Lowest level of a nonomino with free, hard and attractive walls

A · B C
D E F ·
G H I ·

In the union of these 9 unit squares, a particle has the energy ∫|∇ψ|² + ∮αψ², so that ∂ψ/∂n + αψ = 0 on the boundary. Here α = −0.5 along the top of BC; α = ∞ (hard, ψ = 0) along the right of A, the right of FI and the bottom of C; and α = 0 (free, or Neumann) on every other wall. Bound the lowest eigenvalue λ, in the continuum, and decide its sign. Then bound the probabilities of some well-occupied squares.

Bounds, including those on probabilities, are rounded outwards (lower ones down, upper ones up). Gaps and the probabilities' ranges come from the printed numbers.

Along a straight run of squares, the energy per unit probability is at least the lowest level of an interval with the same length and end coefficients.

direction | runs | length | α at the ends | level ≥
along x | A | 1 | 0, ∞ | 2.467
along x | BC | 2 | 0, 0 | 0
along x | DEF, GHI | 3 | 0, ∞ | 0.274
along y | ADG | 3 | 0, 0 | 0
along y | BFI | 3 | −0.5, 0 | −0.293
along y | C | 1 | −0.5, ∞ | 1.358
along y | EH | 2 | 0, 0 | 0

No square's two runs are cheaper than B's, so slicing gives λ ≥ −0.293.

From above, try a piecewise bilinear ψ with these corner values:

 3  0 10  9  6
 7  0  8  0  0
15 14  8  0  ·
20 17 10  0  ·

Summed over A to I, ∫|∇ψ|² = (190 + 352 + 360 + 858 + 496 + 384 + 124 + 292 + 496)/6 = 592 and ∫ψ² = (316 + 1804 + 684 + 3336 + 2224 + 768 + 9862 + 5548 + 976)/36 = 4253/6. The integral of ψ² is 442/3 where α = −0.5. So λ ≤ 3110/4253 ≤ 0.7313.

Hersch's method gives each shared edge its own number p, and adds p∫ψ² over that edge to the energy on one side and −p∫ψ² on the other, which changes nothing in total. Each square then separates into intervals with these Robin coefficients at their ends (α at walls), and λ is at least the lowest square's level. The table gives each interval's two coefficients and its ground state, with rounded constants and coordinates measured within the square, and adds up the exact levels, each rounded down.

square | x ends: ground state | y ends: ground state | level ≥
A | (0, ∞): cos(πx/2) | (−1.27, 0): cosh(1.43(1−y)) | 2.467 − 2.033 = 0.434
B | (0, 0.71): cos(0.755x) | (0.72, −0.5): sinh(0.361y + 0.55) | 0.569 − 0.131 = 0.438
C | (−0.71, 0): cosh(0.956(1−x)) | (∞, −0.5): sin(1.17y) | −0.915 + 1.358 = 0.443
D | (0, −0.08): cosh(0.287x) | (−0.25, 1.27): sin(0.721(1−y) + 0.52) | −0.083 + 0.519 = 0.436
E | (0.08, 0.5): cos(0.719x − 0.11) | (−0.08, 0): cosh(0.287(1−y)) | 0.516 − 0.083 = 0.433
F | (−0.5, ∞): sin(1.17(1−x)) | (0.02, −0.72): cosh(0.957y + 0.021) | 1.358 − 0.917 = 0.441
G | (0, 0.22): cos(0.453x) | (0, 0.25): cos(0.480y) | 0.204 + 0.230 = 0.434
H | (−0.22, 0.84): cos(0.599x + 0.35) | (0, 0.08): cos(0.279y) | 0.359 + 0.077 = 0.436
I | (−0.84, ∞): sin(0.682(1−x)) | (0, −0.02): cosh(0.142y) | 0.464 − 0.021 = 0.443

Hence λ ≥ 0.433, set by E. Subdividing tightens this. Each row below uses the optimal p on its grid for the lower bound, and Rayleigh–Ritz with piecewise biquadratic functions for the upper one. The best trial state's kinetic energy is 0.682. Graded parts grow as 1:3:5:… from both ends.

parts per side | numbers p | functions | lower | upper | gap/kinetic energy | time
1 | 10 | 43 | 0.437 | 0.604 | 24% | 9 ms
2 equal | 56 | 159 | 0.478 | 0.582 | 15% | 20 ms
4 graded | 256 | 607 | 0.515 | 0.562 | 6.9% | 40 ms
8 graded | 1088 | 2367 | 0.534 | 0.554 | 2.9% | 0.1 s
16 graded | 4480 | 9343 | 0.5432 | 0.5510 | 1.1% | 0.8 s

The attraction is too weak to pull λ below zero, which the printed certificate is the first to prove.

Add a potential ±v where the ground state has probability P. As a trial state it gives λ(±v) ≤ λ ± vP, so with λ ≤ 0.5510, Hersch's lower bounds on λ(+v) and λ(−v) confine P.

place | v | λ(+v) ≥ | λ(−v) ≥ | proved range of P | best trial state
G | 0.2 | 0.5975 | 0.4734 | 23.2% to 38.8% | 31.3%
H | 0.5 | 0.6237 | 0.4352 | 14.5% to 23.2% | 19.0%
D | 0.5 | 0.6061 | 0.4558 | 11.0% to 19.1% | 14.7%
E | 0.5 | 0.5969 | 0.4739 | 9.1% to 15.5% | 12.0%